Driven two-photon Jaynes–Cummings model with a Stark term: bounds on ⟨a†a⟩

A doublet (σz = ±1, σ₊ = σ₋† = |↑⟩⟨↓|) couples to an untruncated oscillator a. In units of a's quantum,
H = a†a + 0.25σz − 0.25σz a†a + 0.2(a²σ₊ + a†²σ₋) + 0.5(σ₊ + σ₋).
Enclose ⟨a†a⟩ in the lowest of the states that H connects to |0,↓⟩ (no quanta).

Bounds are rounded outwards (lower ones down, upper ones up), and pivots are rounded down. Widths come from the printed numbers.

a²σ₊ annihilates |0,↓⟩, and σ₊ and a†²σ₋ alternately generate |0,↓⟩, |0,↑⟩, |2,↓⟩, |2,↑⟩, |4,↓⟩, …. In this chain d(n) = ⟨n|H|n⟩ and β(n) = ⟨n−1|H|n⟩², counting sites from 0.
|2j,↓⟩: d(2j) = 2j − 0.25 + 0.25(2j) = 2.5j − 0.25, β(2j) = 0.04(2j)(2j−1).
|2j,↑⟩: d(2j+1) = 2j + 0.25 − 0.25(2j) = 1.5j + 0.25, β(2j+1) = 0.25.
Thus d = −0.25, 0.25, 2.25, 1.75, 4.75, 3.25, 7.25, 4.75, … and β = 0, 0.25, 0.08, 0.25, 0.48, 0.25, 1.2, 0.25, ….

The lowest state is a trial state for H + εa†a, whose lowest level therefore obeys E(ε) ≤ E(0) + ε⟨a†a⟩. So E(0) is needed from above, and E(±ε) from below. The state ψ = (100, −63, 7, −1) has Σψ² = 14019 and Σdψ² = −2500 + 992.25 + 110.25 + 1.75 = −1395.75, and the links subtract 2(6300√0.25 + 441√0.08 + 7√0.25) ≥ 6556.4, so ⟨H⟩ ≤ (−1395.75 − 6556.4)/14019 ≤ −0.5672. Its own value of a†a, (98 + 2)/14019 ≈ 0.00713, is no bound.

For ε = 0.05, d(2j) = 2.6j − 0.25 and d(2j+1) = 1.6j + 0.25. For any weight q > 0, a link can lower the energy by at most qψ(n)² + (β/q)ψ(n−1)², by a completed square. So H ≥ diag R, with R(n) = d(n) − q(n) − β(n+1)/q(n+1) and q(0) = 0. The weights q(2j) = 2j and q(2j+1) = 2 give
R(2j) = 2.6j − 0.25 − 2j − 0.125 = 0.6j − 0.375,
R(2j+1) = 1.6j + 0.25 − 2 − 0.04(2j+1) = 1.52j − 1.79.
Beyond site 3, R(n) ≥ R(4) = 0.825 ≥ x = −0.5672, so there the pivots of H − x, eliminated inwards by p(n) = d(n) − x − β(n+1)/p(n+1), are at least q(n). From q(4) = 4, rounding down:
p(3): 2.4172 − 0.48/4 → 2.2972
p(2): 2.9172 − 0.25/2.2972 → 2.8083
p(1): 0.8172 − 0.08/2.8083 → 0.7887
p(0): 0.3172 − 0.25/0.7887 → 0.0002
All are positive, so E(0.05) ≥ −0.5672.

For ε = −0.05, d(2j) = 2.4j − 0.25 and d(2j+1) = 1.4j + 0.25. The same q gives R(2j) = 0.4j − 0.375 and R(2j+1) = 1.32j − 1.79. Beyond site 3, R(n) ≥ R(4) = 0.425 ≥ x = −0.5678, and from q(4) = 4:
p(3): 2.2178 − 0.48/4 → 2.0978
p(2): 2.7178 − 0.25/2.0978 → 2.5986
p(1): 0.8178 − 0.08/2.5986 → 0.787
p(0): 0.3178 − 0.25/0.787 → 0.0001
So E(−0.05) ≥ −0.5678.

Hence ⟨a†a⟩ ≥ (−0.5672 + 0.5672)/0.05 = 0 (which is trivial) and ⟨a†a⟩ ≤ (−0.5672 + 0.5678)/0.05 = 0.012. With more digits in the energies, and ⟨a†a⟩ ≈ 0.00659 as the scale:
last site kept | ε | lower | upper | width/⟨a†a⟩
1 | ±0.1 | −0.12 | 0.12 | 36
1 | ±0.01 | −1.14 | 1.14 | 346
1 | ±0.001 | −11.4 | 11.4 | 3460
3 | ±0.1 | 0.0059 | 0.0074 | 0.23
3 | ±0.01 | 0.0046 | 0.0085 | 0.59
3 | ±0.001 | −0.012 | 0.026 | 5.8
6 | ±0.1 | 0.0060 | 0.0072 | 0.18
6 | ±0.01 | 0.00653 | 0.00665 | 0.018
6 | ±0.001 | 0.006579 | 0.006592 | 0.0020

The curvature −E″(0) ≈ 0.011 adds about 0.011|ε| to the width at small ε, while errors in the energies are divided by |ε|. From the row with last site 6 and ε = ±0.001, 0.006579 ≤ ⟨a†a⟩ ≤ 0.006592.